Temple and Schur bounds for Cr₅ as a trigonal bipyramid without equatorial bonds

All 5 sites are Cr³⁺ (s = 3/2). H = Σ J Sᵢ·Sⱼ over 6 bonds (model values, cm⁻¹):
J = 20 on 3–4
J = 16 on 1–4, 2–4
J = 6 on 1–5, 2–5, 3–5
Bound E(S), the lowest energy of total spin S, and find the ground state's spin.

Bounds are rounded outwards (lower ones down, upper ones up), and the squared elements w and the terms of Schur's sum are rounded up. Errors and differences come from the printed numbers.

With S(…) summing spins, H is H₀ = 16 S(1,2,3)·S₄ + 6 S(1,2,3,4)·S₅ plus V = 4 S₃·S₄ − 6 S₄·S₅. If S(1,3), S(1,2,3) and S(1,2,3,4) have spins a, b and c, H₀ has Kambe's levels ε = −8 b(b+1) + 5 c(c+1) + 3 S(S+1) − 41.25. Piece by piece,
  4 S₃·S₄ ≥ −4×(3/2)×(3/2 + 1) = −15
  −6 S₄·S₅ ≥ −6×(3/2)×(3/2) = −13.5
So V ≥ −15 − 13.5 = −28.5.

By Weyl, a sector's nth level is at least its nth ε − 28.5; ρ is this bound for n = 2. Its first Kambe state has ⟨H⟩ = η ≥ E, where each bond of V adds J × projection factors × the dot product of the groups it joins. V's squared elements w to other states follow from 6j symbols, and only nonzero ones are listed. Temple gives E ≥ η − Σw/(ρ − η) if η < ρ. The Schur complement gives E ≥ L if L < ρ and Σ w/(ε − 28.5 − L) ≤ η − L.

S = 3/2, 34 multiplets: (a, b, c) = (3, 9/2, 3) at ε = −168, (2, 7/2, 2) at −126, (3, 7/2, 2) at −126, (2, 7/2, 3) at −96, …
  η = −168 + 4×(1/3)×(−33/4) − 6×(−3/8)×(−6) = −192.5, and ρ = −154.5.
  To (2, 7/2, 3) at −96: w = 4²×15/16 = 15
  To (3, 7/2, 3) at −96: w = 4²×5/16 = 5
  Temple: E ≥ −192.5 − 20/38 ≥ −193.027.
  Schur: L = −192.793 works, as 15/68.293 + 5/68.293 ≤ 0.2197 + 0.0733 = 0.293 ≤ 0.293.

S = 5/2, 36 multiplets: (a, b, c) = (3, 9/2, 3) at ε = −153, (3, 9/2, 4) at −113, (2, 7/2, 2) at −111, (3, 7/2, 2) at −111, …
  η = −153 + 4×(1/3)×(−33/4) − 6×(−3/8)×(−7/2) = −171.875, and ρ = −141.5.
  To (3, 9/2, 4) at −113: w = 6²×495/256 < 69.61
  To (2, 7/2, 3) at −81: w = 4²×15/16 = 15
  To (3, 7/2, 3) at −81: w = 4²×5/16 = 5
  Temple: E ≥ −171.875 − 89.61/30.375 ≥ −174.826.
  Schur: L = −174.306 works, as 69.61/32.806 + 15/64.806 + 5/64.806 ≤ 2.1219 + 0.2315 + 0.0772 = 2.4306 ≤ 2.431.

Diagonalization certifies −192.71831 ≤ E(3/2) ≤ −192.71830. Errors from that upper end, relative to η − E ≈ −192.5 + 192.7183 = 0.2183, with Schur and Ritz keeping the lowest Kambe states exactly:
  Weyl: ≥ −196.5 (1732%)
  Temple: ≥ −193.027 (141%)
  1 state: ≥ −192.793 (34%), ≤ −192.5 (100%)
  3 states: ≥ −192.799 (37%), ≤ −192.500 (100%)
  5 states: ≥ −192.71856 (0.12%), ≤ −192.71748 (0.38%)
  11 to 19 states: ≥ −192.71857 (0.12%), ≤ −192.71749 (0.37%)
Schur's bound holds at every size, but need not rise with it.
Second-order perturbation theory, −192.5 − 15/72 − 5/72 ≈ −192.778, is too low by 27% of η − E.

For other spins Weyl gives E(1/2) ≥ −163.5 from (2, 7/2, 2), E(7/2) ≥ −160.5 from (3, 9/2, 3), E(9/2) ≥ −133.5 from (3, 9/2, 3), and no less for the rest. So S = 3/2 is lowest, by between −174.306 + 192.7183 = 18.4123 and −171.875 + 192.71831 = 20.84331 cm⁻¹.